Bounds on ground-state correlations in the ionic t–V model on the chain of linked pentagons at n = 1/2

Spinless fermions move on an infinite one-dimensional lattice with sites A, B, C, D and E in each cell. Each cell's bonds, with the far end's cell offset in brackets, are of four types:
  α (in pentagons): A–B, C–D, with t = 1, V = 4
  β (in pentagons): A–E, D–E, with t = 1, V = 4
  γ (in pentagons): B–C, with t = 1, V = 4
  δ (links): D–A(1), with t = 0.5, V = 2
Coordination numbers are 3 for A and D, and 2 for B, C and E.

  H = Σ_bonds [−t T_ij + V q_i q_j] + Σ_sites ε q_i,

with T_ij = c†_i c_j + h.c. and q_i = n_i − ½. Here ε = 0.5 on A and D; ε = −0.5 on B, C and E. There are n = 1/2 fermions per site, or 5/2 per cell, and e is the ground-state energy per site. What can be proved about ⟨q(E0)⟩ and ⟨T(B0,C0)⟩ and about other local means, in any ground state averaged over the translations and point symmetries of H? Sites are named by position, so B1 is site B of cell 1.

Bounds and proved ranges are rounded outwards (lower ends down, upper ends up). Percentages and ratios come from the printed numbers.

The state's expectation values (moments) have the given density, and obey four more kinds of constraint. Minimizing and maximizing a mean over all symmetric moments that do so is a semidefinite program, whose dual certifies the range.

Positivity: ⟨O†O⟩ ≥ 0 for every O on one bond, and for all linear combinations of the following. Operators are taken from windows: those of radius 0 to 3, counted in bonds, around the sites D0 A1 hold 2, 6, 10 and 12 sites. The largest supplies c_i. That of radius 2 supplies n_i; c†_i c_j; c_i c_j; q_i c_j; q_i c_l. Here a pair i, j is a bond; l is two bonds from i. Adjoints are included. Positivity is also imposed for all O on the sites B0 C0 D0 E0 A1 and A0 B0 C0 D0 E0. These involve 707 moments and give e ≥ −1.1786.

Energy: a ground state lies below every trial state. Uncorrelated sites, filled at random so as to minimize just the on-site terms, have energy −49/90. A Hartree–Fock state in a doubled cell (densities that differ by up to 0.33 on equivalent sites) gives e ≤ −1.0928. Matrix-product states of bond dimension 16 and 40 give e ≤ −1.1603 and −1.1605. So the moments' energy is held below −1.1605.

Stationarity: ⟨[H, O]⟩ = 0 for every number-conserving O. A search among O of low degree gave 30 independent equations with no new moments, raising the bound to −1.1780. Examples follow.
O = c†_i c_j − h.c., with i = E1, j = A1, gives after merging equivalent terms
  −2⟨q(A1)⟩ + 2⟨q(E1)⟩ − ⟨T(A1,D1)⟩ − ⟨T(A1,E1)⟩ + ⟨T(B1,E1)⟩ + 0.5⟨T(D0,E1)⟩ − 4⟨q(B1) T(A1,E1)⟩ + 4⟨q(A1) T(D1,E1)⟩ − 2⟨q(D0) T(A1,E1)⟩ = 0.
From the best trial state's unrounded means these terms are about 0.32, 0.43, 0.02, −0.54, −0.13, 0.02, −0.16, −0.20 and 0.24, which cancel to two decimals. Without stationarity, the moments found at the lowest and highest ⟨q(E0)⟩ make it −0.61 and 0.57.
O = c†_i c_j − h.c., with i = B1, j = A1, gives after merging equivalent terms
  −2⟨q(A1)⟩ + 2⟨q(B1)⟩ − ⟨T(A1,B1)⟩ − ⟨T(A1,C1)⟩ + ⟨T(B1,E1)⟩ + 0.5⟨T(D0,B1)⟩ + 4⟨q(C1) T(A1,B1)⟩ − 4⟨q(E1) T(A1,B1)⟩ − 2⟨q(D0) T(A1,B1)⟩ = 0.
From the best trial state's unrounded means these terms are about 0.3207, 0.1049, −0.3672, 0.0371, −0.1263, 0.0620, 0.2720, −0.5120 and 0.2088, which cancel to four decimals. Without stationarity, the moments found at the lowest and highest ⟨q(E0)⟩ make it 0.02 and 0.004.

Stability: the state is a ground state of H − μN for some chemical potential μ, so ⟨O†[H − μN, O]⟩ ≥ 0. This is imposed for linear combinations of one-site operators from the window of radius 2. Since μ is unknown, they have to conserve N. For Hermitian O it is the sum rule ⟨[O, [H, O]]⟩ ≥ 0:
  O = q(E0) gives 2⟨T(A0,E0)⟩ ≥ 0.

The table has the proved ranges as constraints are added, and then as some are weakened again.
constraints | ⟨q(E0)⟩ | ⟨T(B0,C0)⟩ | seconds
single bonds and energy | −0.481 to 0.500 | −1.000 to 1.000 | <0.1
positivity and energy | 0.033 to 0.340 | 0.486 to 0.900 | 3
+ stationarity | 0.090 to 0.265 | 0.550 to 0.831 | 3
+ stability | 0.090 to 0.265 | 0.550 to 0.831 | 2
all four, with the mean-field ceiling −1.0928 | −0.098 to 0.345 | 0.101 to 0.896 | 3
no energy ceiling | −0.495 to 0.498 | −0.142 to 0.947 | 2
no energy ceiling and no stability | −0.498 to 0.500 | −0.926 to 0.947 | 2
For ⟨q(E0)⟩, stationarity narrows the range by 43%. With no ceiling it is 5.7 times as wide. For ⟨T(B0,C0)⟩, stationarity narrows the range by 32%. With no ceiling it is 3.9 times as wide, and there stability cuts 42% of the range.

With all constraints, the proved ranges are these, beside uncertified values.
mean | bonds apart | proved range | best trial state | mean field
⟨q(E0)⟩ | 0 | 0.090 to 0.265 | 0.216 | 0.325
⟨q(A0)⟩ | 0 | −0.191 to −0.081 | −0.160 | −0.243
⟨q(B0)⟩ | 0 | 0.013 to 0.077 | 0.052 | 0.081
⟨T(B0,C0)⟩ | 1 | 0.550 to 0.831 | 0.737 | 0.705
⟨T(A0,B0)⟩ | 1 | 0.279 to 0.496 | 0.367 | 0.451
⟨T(D0,A1)⟩ | 1 | 0.139 to 0.447 | 0.292 | 0.167
⟨T(A0,E0)⟩ | 1 | 0.463 to 0.578 | 0.539 | 0.505
⟨T(D0,E1)⟩ | 2 | −0.097 to 0.162 | 0.041 | 0.025
⟨T(C0,A1)⟩ | 2 | −0.049 to 0.251 | 0.124 | 0.103
⟨T(A0,D0)⟩ | 2 | −0.103 to 0.030 | −0.015 | −0.028
⟨q(A0) q(B0)⟩ | 1 | −0.135 to −0.062 | −0.093 | −0.079
⟨q(B0) q(C0)⟩ | 1 | −0.209 to −0.131 | −0.180 | −0.127
⟨q(D0) q(A1)⟩ | 1 | −0.128 to −0.002 | −0.044 | 0.029
⟨q(A0) q(E0)⟩ | 1 | −0.176 to −0.124 | −0.154 | −0.149
⟨q(A0) q(D0)⟩ | 2 | 0.011 to 0.110 | 0.068 | 0.076
⟨q(D0) q(E1)⟩ | 2 | −0.062 to 0.087 | −0.011 | −0.074

The ranges prove, for instance, ⟨q(E0)⟩ > ⟨q(A0)⟩, ⟨q(E0)⟩ > ⟨q(B0)⟩, ⟨q(B0)⟩ > ⟨q(A0)⟩ and ⟨T(B0,C0)⟩ > ⟨T(A0,B0)⟩. They exclude the mean-field value of ⟨q(E0)⟩, ⟨q(A0)⟩, ⟨q(B0)⟩, ⟨q(B0) q(C0)⟩, ⟨q(D0) q(A1)⟩ and ⟨q(D0) q(E1)⟩. The energy itself is known to 2.8% of the 0.6161 gained over the uncorrelated sites: −1.1780 ≤ e ≤ −1.1605.